Certified correlations of the spin-½ Heisenberg strip of corner-sharing triangles with pendant spins

Each cell n ∈ ℤ has spins aₙ, bₙ and cₙ of length ½ (ħ = 1), and

H = Σₙ [aₙ·bₙ + bₙ·aₙ₊₁ + 0.5 aₙ·aₙ₊₁ + bₙ·cₙ].

Bound the mean of O = aₙ·aₙ₊₁, averaged over n, in every ground state, and then other correlations.

Bounds, including those on probabilities, are rounded outwards (lower ones down, upper ones up). Widths and probabilities come from the printed bounds.

The spectrum of O runs from −0.75 to 0.25. A matrix-product state of bond dimension χ = 32 has energy at most U = −1.102534 per cell. A ground state of H is a trial state for H + tΣₙO, so if that operator's energy is at least L(t), then t⟨O⟩ ≥ L(t) − U.

Averaged over translations, any state's density matrix on the consecutive sites c₁, a₂, b₂, c₂, a₃, b₃, c₃, a₄, b₄, c₄, a₅ (written c₁…a₅) has equal marginals on its first and last eight spins. Minimizing the energy over all such matrices, at round values of t picked with hindsight from the optimization below, gives:

t | L(t) | ⟨O⟩
−0.05 | −1.11178 | ≤ 0.1850
−0.02 | −1.106240 | ≤ 0.1853
−0.01 | −1.104408 | ≤ 0.1874
0.005 | −1.101672 | ≥ 0.1724
0.01 | −1.100767 | ≥ 0.1767
0.02 | −1.103378 | ≥ −0.0422

With t optimized for each side (in places only coarsely), and shown rounded, the interval closes as follows. Each row rests on separate certificates, which are not printed. At infinite t, H drops out, which leaves a bound on O alone, such as an end of its spectrum. Widths are fractions of the operator's spectral range.

best cluster tried of each length, by L(0) | L(0) | best t found (lower, upper) | ⟨O⟩ | width | time
a₁…a₂ | −1.12501 | ∞, −∞ | −0.75 to 0.25 | 100% | 0.05 s
a₁…b₂ | −1.12501 | ∞, −∞ | −0.75 to 0.25 | 100% | 0.06 s
a₁…c₂ | −1.12501 | ∞, −1.14 | −0.75 to 0.249 | 99.9% | 0.08 s
a₁…a₃ | −1.1104 | 0.448, −0.40 | −0.452 to 0.213 | 67% | 0.1 s
c₁…a₄ | −1.1051 | 0.01428, −0.114 | −0.359 to 0.194 | 55% | 0.5 s
a₁…c₃ | −1.10308 | 0.0071, −0.082 | 0.099 to 0.191 | 9.2% | 1 s
a₁…a₄ | −1.10268 | 0.0071, −0.068 | 0.162 to 0.188 | 2.6% | 2 s
c₁…a₅ | −1.102582 | 0.010, −0.050 | 0.1767 to 0.1848 (valid, but perhaps not optimal) | 0.81% | 15 s

Without any U, c₁…a₅ allows −0.501 to 0.25; with U = −0.62499 (χ = 1), −0.501 to 0.25; with U = −1.09 (χ = 2), −0.419 to 0.217; with U = −1.10206 (χ = 4), 0.108 to 0.191 (valid, but not optimal).

The same method bounds other means. The last two columns, from the density matrix that gives L(0) and from the trial state, are uncertified.

operator | spectral range | proved on c₁…a₅ | width | at L(0) | trial state
aₙ·bₙ | 1 | −0.372 to −0.357 | 1.5% | −0.365 | −0.365
aₙ·aₙ₊₁ | 1 | 0.1767 to 0.1848 (valid, but perhaps not optimal) | 0.81% | 0.1822 | 0.1828
bₙ·cₙ | 1 | −0.4688 to −0.4592 | 0.96% | −0.4640 | −0.4641
cₙ·aₙ₊₁ | 1 | 0.2203 to 0.2243 | 0.40% | 0.2224 | 0.2226
cₙ·bₙ₊₁ | 1 | −0.1433 to −0.1335 | 0.98% | −0.1385 | −0.1389
bₙ·bₙ₊₁ | 1 | 0.1196 to 0.1260 | 0.64% | 0.1229 | 0.1232
cₙ·cₙ₊₁ | 1 | 0.1659 to 0.1740 | 0.81% | 0.1708 | 0.1712
aₙ·bₙ₊₁ | 1 | −0.102 to −0.089 | 1.3% | −0.097 | −0.097
cₙ·aₙ₊₂ | 1 | 0.138 to 0.150 | 1.2% | 0.146 | 0.147

These averages over n have consequences. The spins aₙ and bₙ are entangled for at least some n, as −0.357 < −0.25, the limit for separable states, and form a singlet with mean probability 60.7 to 62.2%. The term 0.5 aₙ·aₙ₊₁ has a positive mean energy, at least 0.088. The spins bₙ and cₙ are entangled for at least some n, as −0.4592 < −0.25, and form a singlet with mean probability 70.9 to 71.9%.